14 free fermions in a polyomino of 13 squares

· A B C D
· E F G H
I J K · ·
L M · · ·

A to M are unit squares. Spinless fermions fill the lowest 14 levels λₙ of the continuum −∇² in their union, which has hard walls. Bound each level and the total energy. Is Weyl's two-term formula a bound?

Bounds are rounded outwards (lower ones down, upper ones up). Gaps and percentages come from the printed numbers.

With area 13, the Li–Yau bound on the sum is 2π×14²/13 ≥ 94.73. Cutting the region into rectangles, and freeing each side that isn't entirely wall, lowers every level. A rectangle's levels are π² times the sum of (half-waves/length)² along x and y:

piece | size | hard on | levels/π²
ABCDEFGH | 4×2 | left, right, top | (1/4)² + (1/4)² = 1/8; (1/2)² + (1/4)² = 5/16; (1/4)² + (3/4)² = 5/8; (3/4)² + (1/4)² = 5/8; (1/2)² + (3/4)² = 13/16; 1 + (1/4)² = 17/16; (3/4)² + (3/4)² = 9/8; 1 + (3/4)² = 25/16; (1/4)² + (5/4)² = 13/8; (5/4)² + (1/4)² = 13/8; too high: (1/2)² + (5/4)² = 29/16
IJLM | 2×2 | left, bottom | (1/4)² + (1/4)² = 1/8; (1/4)² + (3/4)² = 5/8; (3/4)² + (1/4)² = 5/8; (3/4)² + (3/4)² = 9/8; (1/4)² + (5/4)² = 13/8; (5/4)² + (1/4)² = 13/8; too high: (3/4)² + (5/4)² = 17/8
K | 1×1 | right, bottom | (1/2)² + (1/2)² = 1/2; too high: (1/2)² + (3/2)² = 5/2

Hard partitions raise every level:

piece | size | levels/π²
ABCDEFGH | 4×2 | (1/4)² + (1/2)² = 5/16; (1/2)² + (1/2)² = 1/2; (3/4)² + (1/2)² = 13/16; (1/4)² + 1 = 17/16; (1/2)² + 1 = 5/4; 1 + (1/2)² = 5/4; (3/4)² + 1 = 25/16; (5/4)² + (1/2)² = 29/16; 1 + 1 = 2; too high: (1/4)² + (3/2)² = 37/16
IJLM | 2×2 | (1/2)² + (1/2)² = 1/2; (1/2)² + 1 = 5/4; 1 + (1/2)² = 5/4; 1 + 1 = 2; too high: (1/2)² + (3/2)² = 5/2
K | 1×1 | 1 + 1 = 2; too high: 1 + 2² = 5

Crouzeix–Raviart levels μₙ on triangles of diameter at most h give 1/λₙ ≤ 1/μₙ + (0.1893h)² (Liu). This proves λ₁₆ ≥ 21.4, which lets the Lehmann–Goerisch method turn 15 piecewise polynomial Ritz functions into lower bounds. Level by level, there are four lower bounds and two upper ones:

n | ≥ cut | ≥ enclosing 5×4 box | ≥ Liu | ≥ Lehmann | ≤ Ritz | ≤ partitioned
1 | 1.23 | 1.01 | 2.43 | 2.45638 | 2.45639 | 3.09
2 | 1.23 | 2.19 | 3.79 | 3.83120 | 3.83122 | 4.94
3 | 3.08 | 2.86 | 4.72 | 4.75568 | 4.75569 | 4.94
4 | 4.93 | 4.04 | 6.57 | 6.62113 | 6.62115 | 8.02
5 | 6.16 | 4.16 | 7.74 | 7.82164 | 7.82166 | 10.49
6 | 6.16 | 5.94 | 9.81 | 9.93087 | 9.93092 | 12.34
7 | 6.16 | 6.02 | 11.20 | 11.34280 | 11.34287 | 12.34
8 | 6.16 | 6.93 | 11.57 | 11.70977 | 11.70983 | 12.34
9 | 8.01 | 7.13 | 12.10 | 12.24847 | 12.24853 | 12.34
10 | 10.48 | 8.78 | 13.00 | 13.15966 | 13.15974 | 15.43
11 | 11.10 | 9.10 | 14.02 | 14.23088 | 14.23097 | 17.89
12 | 11.10 | 10.26 | 16.69 | 16.95721 | 16.95749 | 19.74
13 | 15.42 | 10.48 | 17.56 | 17.83831 | 17.83921 | 19.74
14 | 16.03 | 11.44 | 18.74 | 19.11220 | 19.11408 | 19.74

Below, bracketing sums the cut and partitioned columns, and the finer Liu row and the last row sum theirs. The other rows are separate runs. Rows with a polynomial degree use Lehmann–Goerisch and Ritz, on meshes that are plain or graded towards the re-entrant corners. Liu's totals are compared with the last upper bound.

method | size | total ≥ | total ≤ | gap/upper | time
bracketing | 3 and 3 pieces | 107 | 174 | 39% | –
Liu, h = 0.50 | 294 edges | 126.8 | – | 17% | 40 ms
Liu, h = 0.13 | 4920 edges | 149.9 | – | 1.4% | 0.6 s
degree 2 | 87 functions | no bound, as Ritz value 15 is 23.44 | 160.9 | – | 7 ms
degree 3 | 208 functions | 148.8 | 152.8 | 2.6% | 30 ms
degree 3, graded | 514 functions | 150.5 | 152.5 | 1.3% | 50 ms
degree 5, graded | 2346 functions | 152.0162 | 152.0198 | 0.0024% | 0.2 s

With perimeter 18, Weyl's (13λ − 18√λ)/(4π) = n − 1/2 gives 2.80, 4.33, 5.73, 7.06, 8.35, 9.61, 10.8, 12.1, 13.3, 14.4, 15.6, 16.8, 17.9, 19.1. It is over 0.6% too high for n = 1, 2, 3, 4, 5, 8, 9, 10 and 11 and over 0.6% too low for n = 6, 7 and 12, so it bounds the levels from neither side. Its total is 158.